Band bottom of a tetragonal array of antidots with space group P4₁

A particle in the infinite continuum has H = −∇²/(4π²) + V. The cell is spanned by perpendicular vectors of lengths 1, 1 and 1.25. With centres in fractional coordinates, V = 0.8 in balls of radius 0.29 centred at (0.1, 0.45, 1/4), (0.45, 0.9, 0), (0.55, 0.1, 1/2) and (0.9, 0.55, 3/4); and V = 0 elsewhere. Bound its least energy E₀.

Bounds are rounded outwards (lower ones down, upper ones up), and each term in a sum's upper bound is rounded up. Percentage widths come from the printed numbers.

The balls fill f = 4×(4π/3)×0.29³/1.25 ≈ 0.32691 of the cell. So ⟨V⟩ ≈ 0.26153, its variance is σ² ≈ 0.14083, and 0 ≤ E₀ ≤ 0.2616. Wave vectors are listed in the reciprocal basis, so exp(2πi G·r) is periodic for integers G = (h, j, l), and |G|² = h² + j² + 0.64l². The ground state is periodic, and every wave but the constant has kinetic energy t = |G|² ≥ 0.64. Temple's bound is ⟨V⟩ − σ²/(0.64 − ⟨V⟩) ≥ −0.111, no better than min V. Capping all those t at 0.64 lowers H to 0.64 + V minus 0.64 times the projector on the constant. So E is a lower bound if 0.64 + V − E is positive, with harmonic mean at least 0.64. At E = 0.1275 that mean is 1/(0.32691/1.3125 + 0.67309/0.5125) ≈ 0.64003.

The Fourier coefficients are V(G) = V f F S, where F = 3(sin x − x cos x)/x³ at x = 2π|G| × radius, and S is the mean of exp(−2πi G·r) over the centres. Let w sum |V(G)|² over a set of equivalent G, so that by Parseval the w total σ². Among the first shells, it vanishes for (0, 0, 1) and (0, 0, 2). Off the constant, H ≥ t, so by the Schur complement any E below 0.64 with Σ w/(t − E) ≤ ⟨V⟩ − E is a lower bound. Try E = 0.204, with F and w calculated from unrounded values:

G | count | t | x | F | S | w | w/(t − 0.204) ≤
(1, 0, 0) | 4 | 1 | 1.82 | 0.705 | −0.071 | 0.000686 | 0.00087
(1, 0, 1) | 8 | 1.64 | 2.33 | 0.551 | −0.294 − 0.155i | 0.018337 | 0.01277
(1, 1, 0) | 4 | 2 | 2.58 | 0.475 | −0.769 | 0.03662 | 0.02039
(1, 1, 1) | 8 | 2.64 | 2.96 | 0.357 | 0.155 − 0.405i | 0.01311 | 0.00539
(1, 0, 2) | 8 | 3.56 | 3.44 | 0.221 | −0.880 | 0.02073 | 0.00618
(2, 0, 0) | 4 | 4 | 3.64 | 0.168 | 0.559 | 0.00242 | 0.00064

The remaining 0.048927, or 35% of σ², has t ≥ 4.56 and adds at most 0.01124. The total, 0.05748, is under ⟨V⟩ − E ≥ 0.05753, so E₀ ≥ 0.204, which beats 0.1275.

Now keep all waves below t = Λ, and write [g] for a function's matrix in them. Schur's bound subtracts ([V²] − [V]²)/(Λ − E) from [V]. Capping the kinetic energy at Λ replaces [V] by [1/(Λ + V − E)]⁻¹ − Λ + E, since a positive g is at least [1/g]⁻¹. Either way, E is a lower bound if t plus that matrix has no eigenvalue below E.

waves | Λ | Ritz (upper) | Schur | capped | width/(⟨V⟩ − E₀) | time
1 | 0.640 | 0.27 | 0.03 | 0.12 | 373% | 5 ms
19 | 2.56 | 0.233 | 0.201 | 0.206 | 67% | 6 ms
41 | 4.56 | 0.2237 | 0.2135 | 0.2146 | 23% | 10 ms
139 | 9.64 | 0.2230 | 0.2188 | 0.2190 | 10% | 62 ms
399 | 18.2 | 0.2217 | 0.2203 | 0.2203 | 3.5% | 0.8 s
1011 | 33.4 | 0.22136 | 0.22086 | 0.22087 | 1.2% | 10 s

So 0.22087 ≤ E₀ ≤ 0.22136. The table's percentages take ⟨V⟩ − E₀ as 0.04017. From 139 waves on, the width falls about as Λ^−1.7. The Ritz state has kinetic energy 0.036, and 23% of its weight in the balls, which fill 33%.

Second-order perturbation theory has Σw/t ≈ 0.00069 + 0.01118 + 0.01831 + 0.00497 + 0.00582 + 0.00061, plus at most 0.01073. Its energy, in [0.2092, 0.2200], is provably too low.

At other strengths:

V scaled by | ⟨V⟩ | capped, one wave | E₀ from 399 waves
−1 | −0.2615 | −0.4969 | [−0.3105, −0.3088]
0.25 | 0.0654 | 0.0531 | [0.06260, 0.06270]
1 | 0.2615 | 0.1275 | [0.2203, 0.2217]
4 | 1.0461 | 0.1830 | [0.571, 0.585]